Exactly solvable pieces for the spin-1/2 Heisenberg model on the J₁–J₂ square lattice, J = (1, 1)

Spins 1/2 sit on the infinite J₁–J₂ square lattice. Its 2D cell has one site (A), and A(1,0) is A shifted by (1,0) cells. Each cell's four bonds form two symmetry classes:
class 1, J₁ = 1: A–A(1,0), A–A(0,1) (first neighbours, making a connected net)
class 2, J₂ = 1: A–A(1,1), A–A(1,−1) (second neighbours, making separate nets)
H = Σ J Sᵢ·Sⱼ counts each bond once, with ħ = 1. Bound the ground-state energy per site, e.

Decimal bounds are rounded outwards (lower ones down, upper ones up). Gaps and percentages come from the printed numbers.

Let cₖ be the mean of ⟨S·S⟩ over class k. The classes have 2 and 2 bonds per site, so e = 2c₁ + 2c₂. An operator inequality on a small piece, averaged over its symmetry copies, constrains c₁ and c₂ in any state. Minimizing e under such constraints gives a lower bound. A piece's sites are numbered as listed, and a sum of spins shares its letter with its quantum number.

Single bonds allow −3/4 ≤ c₁, c₂ ≤ 1/4, so e ≥ −3, with the optimum c = (−3/4, −3/4).

Stars.
(a) On the eight-arm star {A, A(1,0), A(−1,0), A(0,1), A(0,−1), A(1,1), A(1,−1), A(−1,1), A(−1,−1)}, K = S₂+…+S₉ and T = S₁+K give S₁·K = (1/2)T(T+1) − (1/2)K(K+1) − 3/8, with minimum −5/2 at (K, T) = (4, 7/2) (next −2 at (3, 5/2), then −3/2 at (2, 3/2)). Its bonds 1–2, 1–3, 1–4, 1–5 (class 1) and 1–6, 1–7, 1–8, 1–9 (class 2) give 4c₁ + 4c₂ ≥ −5/2, which the last optimum's −6 violates.
By (a), e = (1/2)(4c₁ + 4c₂) ≥ −5/4, now at c = (−1/4, −3/8).

Simplices.
(b) On the triangle {A, A(1,0), A(0,−1)}, T = S₁+S₂+S₃ gives S₁·S₂ + S₁·S₃ + S₂·S₃ = (1/2)T(T+1) − 9/8, with minimum −3/4 at T = 1/2 (next 3/4 at 3/2). Its bonds 1–2, 1–3 (class 1) and 2–3 (class 2) give 2c₁ + c₂ ≥ −3/4, which the last optimum's −7/8 violates.
The new optimum also rests on a piece of an earlier kind.
(c) On the four-arm star {A, A(1,1), A(1,−1), A(−1,1), A(−1,−1)}, K = S₂+S₃+S₄+S₅ and T = S₁+K give S₁·K = (1/2)T(T+1) − (1/2)K(K+1) − 3/8, with minimum −3/2 at (K, T) = (2, 3/2) (next −1 at (1, 1/2), then 0 at (0, 1/2)). Its four bonds of class 2 give 4c₂ ≥ −3/2, which the last optimum's −3/2 just meets.
By (c) and (b), e = (1/4)(4c₂) + (2c₁ + c₂) ≥ −3/8 − 3/4 = −9/8, now at c = (−3/16, −3/8).

Complete multipartite pieces.
(d) On the square pyramid {A, A(1,0), A(−1,0), A(0,1), A(0,−1)}, K = S₂+S₃, L = S₄+S₅ and T = S₁+K+L give S₁·K + S₁·L + K·L = (1/2)T(T+1) − (1/2)L(L+1) − (1/2)K(K+1) − 3/8, with minimum −2 at (K, L, T) = (1, 1, 1/2) (next −1 at (0, 1, 1/2)), up to swapping like groups of sites. Its bonds 1–2, 1–3, 1–4, 1–5 (class 1) and 2–4, 2–5, 3–4, 3–5 (class 2) give 4c₁ + 4c₂ ≥ −2, which the last optimum's −9/4 violates.
By (d), e = (1/2)(4c₁ + 4c₂) ≥ −1, now at c = (−1/4, −1/4).

Pieces with weighted inner bonds.
(e) On the four-triangle windmill {A, A(1,0), A(1,1), A(−1,0), A(−1,−1), A(0,1), A(−1,1), A(0,−1), A(1,−1)}, K = S₂+S₃, L = S₄+S₅, M = S₆+S₇, N = S₈+S₉, P = K+L+M+N and T = S₁+P give 2S₁·P + S₈·S₉ + S₆·S₇ + S₄·S₅ + S₂·S₃ = T(T+1) − P(P+1) + (1/2)N(N+1) + (1/2)M(M+1) + (1/2)L(L+1) + (1/2)K(K+1) − 15/4, with minimum −4 at (K, L, M, N, P, T) = (0, 0, 0, 1, 1, 1/2), (0, 0, 1, 1, 2, 3/2), (0, 1, 1, 1, 3, 5/2) and (1, 1, 1, 1, 4, 7/2) (next −3), up to swapping like groups of sites. Its eight class-1 and four class-2 bonds, counted with their weights, give 12c₁ + 8c₂ ≥ −4, which the last optimum's −5 violates.
(f) On the 9-site piece {A, A(1,1), A(1,−1), A(−1,1), A(−1,−1), A(1,0), A(−1,0), A(0,1), A(0,−1)}, K = S₆+S₇, L = S₈+S₉, M = K+L, N = S₂+S₃+S₄+S₅+M and T = S₁+N give 2S₁·N + K·L = T(T+1) − N(N+1) + (1/2)M(M+1) − (1/2)L(L+1) − (1/2)K(K+1) − 3/4, with minimum −5 at (K, L, M, N, T) = (1, 1, 0, 2, 3/2) and (1, 1, 1, 3, 5/2) (next −4). Its four class-1 and eight class-2 bonds, counted with their weights, give 8c₁ + 12c₂ ≥ −5, which the last optimum's −5 just meets.
By (e) and (f), e = (1/10)(12c₁ + 8c₂) + (1/10)(8c₁ + 12c₂) ≥ −2/5 − 1/2 = −9/10, now at c = (−1/10, −7/20).

Trial states give upper bounds.
Put A up, reversing with each step along the second axis. Then 1 of 2 and 2 of 2 bonds are antiparallel, so c = (0, −1/4) and e ≤ −1/2 = −0.5.
On each antiparallel bond, with i up and j down, now apply exp(−2iθ SˣᵢSʸⱼ), and write s = sin θ, u = cos θ. These gates commute, and a partner of spin S shortens a site's mean spin by u^(2S). Summing 2S over a site's partners gives m = 6. With g = uᵐ⁻¹, a gated bond's ⟨S·S⟩ is multiplied by gᵢgⱼ + s(gᵢ + gⱼ), and any other's by u^(2S) for each partner that its ends don't share:
  c₁ = (1/8)u⁴ − (1/8)u¹⁰ − (1/4)su⁵
  c₂ = −(1/4)u¹⁰ − (1/2)su⁵
At s = 0.2, c ≈ (−0.0319, −0.2941) and e ≤ −0.6520.
Or isolate the squares {A, A(2,0), A(1,1), A(1,−1)} and {A(1,0), A(1,2), A(0,1), A(2,1)}, repeated by (2,2) and (2,−2). Rotation-averaged ground states make all other bonds vanish. On {A, A(2,0), A(1,1), A(1,−1)}, K = S₁+S₂, L = S₃+S₄ and T = K+L give K·L = (1/2)T(T+1) − (1/2)L(L+1) − (1/2)K(K+1), with minimum −2 at (K, L, T) = (1, 1, 0). So e ≤ (−2 × 2)/8 = −1/2 = −0.5.

Each row keeps the pieces above it, except in the last column. Gaps run from the exact fractions above to the −0.6520 of the gated state, relative to its magnitude.
pieces added | inequalities kept for these pieces (the strongest for each left side) | e ≥ | gap | e ≥ from these and single bonds
single bonds | 4 | −3.0000 | 360% | −3.0000
stars | 7 | −1.2500 | 92% | −1.2500
simplices | 1 | −1.1250 | 73% | −1.5000
complete multipartite pieces | 4 | −1.0000 | 53% | −1.0000
pieces with weighted inner bonds | 50 | −0.9000 | 38% | −0.9000
The last column also rests on:
  for simplices, e = c₂ + (2c₁ + c₂) ≥ −3/4 − 3/4 = −3/2
Of the inequalities kept in all rows together, 56 aren't printed above, as no bound in the table needs them.

So −0.9000 ≤ e ≤ −0.6520. The gated state leaves slack 1.2644 in (e) and 1.2156 in (f). Multiplied by 1/10 and 1/10, that is 51% and 49% of the gap of 0.2480. With e ≤ −0.6520, the inequalities above force −0.348 ≤ c₁ ≤ 0.049; −0.375 ≤ c₂ ≤ 0.022.

Varying J₂ alone also uses:
  8c₁ + 2c₂ ≥ −5/2, from weights 2 (1–2, 1–3, 1–4, 1–5) and 1 (2–3, 4–5) on the bow tie {A, A(1,0), A(0,−1), A(−1,0), A(0,1)}
  7c₁ + 4c₂ ≥ −9/4, from weights 3 (1–2) and 1 (1–3, 1–4, 1–5, 1–6, 2–3, 2–4, 2–5, 2–6) on the 6-site piece {A, A(1,0), A(0,1), A(0,−1), A(1,1), A(1,−1)}
The bound is then a broken line:
J₂ | optimal c | e ≥
0 to 1/4 | (−3/8, 1/4) | −3/4 + (1/2)J₂
1/4 to 4/7 | (−11/36, −1/36) | −11/18 − (1/18)J₂
4/7 to 2/3 | (−1/4, −1/8) | −1/2 − (1/4)J₂
2/3 to 3/2 | (−1/10, −7/20) | −1/5 − (7/10)J₂
3/2 to 2 | (−1/16, −3/8) | −1/8 − (3/4)J₂